The ²S terms of g⁹ with Coulomb repulsion in a trap: a test of Hund's first rule by pair counting

Nine electrons occupy the 18 states of one l = 4 shell, without spin–orbit coupling. With n_λ the number of pairs of orbital angular momentum λ,
H = 100 n₀ + 37 n₁ + 25 n₂ − 2 n₃ − 5 n₄ − 21 n₅ − 14 n₆ − 21 n₇ + 26 n₈,
scaled and rounded from Coulomb repulsion between nodeless oscillator orbitals, less its monopole part. Bound E, the lowest of the eight ²S terms, and compare it with the term that Hund's rules pick.

Bounds are rounded outwards (lower ones down, upper ones up), and the certificate's collected terms down. Gaps and percentages come from the printed numbers.

Hund's term ¹⁰S occurs once and contains the determinant with m = 4, …, −4 up. That has n₁ = 3, n₃ = 7, n₅ = 11 and n₇ = 15, so E(¹⁰S) = −449.

Minimizing ⟨H⟩ over mean n_λ ≥ 0, under conditions that every state obeys, bounds E from below. Of the 36 pairs, spin 1/2 makes Y = n₁ + n₃ + n₅ + n₇ = S(S + 1)/2 + 3·9·7/8 = 24 triplets. L = 0 fixes X = 2 n₁ + 6 n₂ + 12 n₃ + 20 n₄ + 30 n₅ + 42 n₆ + 56 n₇ + 72 n₈ at 0 + 9·7·20 = 1260. So E ≥ −672.0, at n₅ = 294/13, n₆ = 12 and n₇ = 18/13. The squares of the charge and spin multipoles of rank k ≤ 8 can't be negative: G_k = 9 + 2 Σ R_k n_λ ≥ 0 and G′_k = 27 + 2 (Σ_(λ odd) − 3 Σ_(λ even)) R_k n_λ ≥ 0, with the 6j symbol R_k = 9(−1)^λ{4 4 λ; 4 4 k}. With v particles unpaired (the seniority), the quasi-spin Casimir gives n₀ = (9 − v)(11 − v)/36. The levels divide into 3 with v = 5, 2 with v = 7 and 3 with v = 9, so n₀ ≤ 2/3.

Each step imposes the violated condition that raises the bound most. Only the closest runners-up are named, and bounds come from the unrounded minima.
1. G₂ = 9 + (1540 n₀ + 1309 n₁ + 883 n₂ + 334 n₃ − 230 n₄ − 665 n₅ − 791 n₆ − 392 n₇ + 784 n₈)/770 is −23.6 there. Imposing G₂ ≥ 0 gives E ≥ −425.9, at n₃ = 80/11, n₄ = 12, n₅ = 2/13 and n₇ ≈ 16.57. In its place, G′₆ (which was −7.3) would give −618.7, G₆ (which was −5.2) would give −621.7 and G′₅ (which was −17) would give −637.3.
2. G₄ = 9 + (2002 n₀ + 1001 n₁ − 299 n₂ − 949 n₃ − 467 n₄ + 581 n₅ + 721 n₆ − 784 n₇ + 196 n₈)/1001 is −16.4 there. Imposing G₄ ≥ 0 gives E ≥ −347.0, at n₂ = 326/43, n₄ ≈ 3.27, n₅ ≈ 9.35, n₆ ≈ 1.15 and n₇ ≈ 14.65. In its place, G′₇ (which was −9.0) would give −397.0 and G′₃ (which was −20) would give −404.2.
3. G₆ = 9 + (2860 n₀ − 143 n₁ − 1469 n₂ + 442 n₃ + 1030 n₄ − 1205 n₅ + 601 n₆ − 152 n₇ + 16 n₈)/1430 is −5.39 there. Imposing G₆ ≥ 0 gives E ≥ −345.4, at n₂ ≈ 6.11, n₃ ≈ 4.48, n₄ ≈ 0.367, n₅ ≈ 6.27, n₆ ≈ 5.52 and n₇ ≈ 13.25. In its place, G′₂ (which was −8.1) would give −346.4.
4. G′₅ = 27 + (1716 n₀ − 143 n₁ − 741 n₂ + 182 n₃ + 498 n₄ − 169 n₅ − 723 n₆ − 104 n₇ − 48 n₈)/286 is −7.8 there. Imposing G′₅ ≥ 0 gives E ≥ −344.6, at n₂ ≈ 5.50, n₃ ≈ 3.77, n₄ ≈ 2.11, n₅ ≈ 7.47, n₆ ≈ 3.83, n₇ ≈ 12.76 and n₈ ≈ 0.555. In its place, G₃ (which was −2.3) would give −344.9.
Now all 16 hold. For a certificate, subtract the conditions with rounded multipliers, collect terms, and give all 36 pairs the lowest coefficient:
H ≥ H − 20.95 G₂ − 5.74 G₄ − 0.4281 G₆ − 0.1091 G′₅ + 9.27 (Y − 24) − 0.002223 (X − 1260)
≥ −466.688 + 45.109 n₀ + 5.007 n₁ + 3.399 n₂ + 3.395 n₃ + 3.392 n₄ + 3.390 n₅ + 3.389 n₆ + 3.391 n₇ + 3.398 n₈
≥ −466.688 + 36·3.389 ≥ −344.7. The unrounded certificate, which isn't printed, proves the stronger −344.6.

The best ²S vector in 1,070 determinants, with n_λ ≈ 0.23, 1.74, 1.69, 5.37, 2.86, 7.45, 4.89, 9.43, 2.33, gives E ≤ −257.4. Its excess of 87.3 over −344.7 comes from the certificate's terms (multiplier times value in the unrounded state), led by 20.95·1.96 for G₂ (47%), 5.74·5.19 for G₄ (34%), 41.72·0.231 for n₀ (11%), 1.618·1.74 for n₁ (3%) and 0.4281·6.08 for G₆ (3%). The linear program (3 ms) leaves a gap of 46% of 191.6, that vector's distance to ¹⁰S. For O cubic in the fermion operators, O†O + OO† ≥ 0 has no three-body part. These T1 and T2 conditions (0.1 s) raise the bound to −297.8 (gap 21%).
So 151.2 ≤ E − E(¹⁰S) ≤ 191.6, with the lower bound from the run with T1 and T2, whose own certificate isn't printed. The ²S terms obey Hund's first rule, as is proved from step 1 on.

Lower and upper bounds on the lowest term of each of these types, measured from ¹⁰S:
term | how many | linear program | + T1, T2 | at most
²S | 8 | 104.4 | 151.2 | 191.6
²P | 19 | 104.4 | 148.5 | 201.3
²D | 35 | 104.4 | 145.3 | 182.6
²F | 40 | 104.4 | 143.1 | 190.3
²G | 52 | 104.5 | 142.2 | 159.7
²H | 54 | 104.5 | 142.0 | 161.1
²I | 56 | 104.5 | 142.3 | 172.3
²K | 53 | 104.5 | 142.7 | 170.8
²L | 53 | 104.6 | 143.1 | 176.5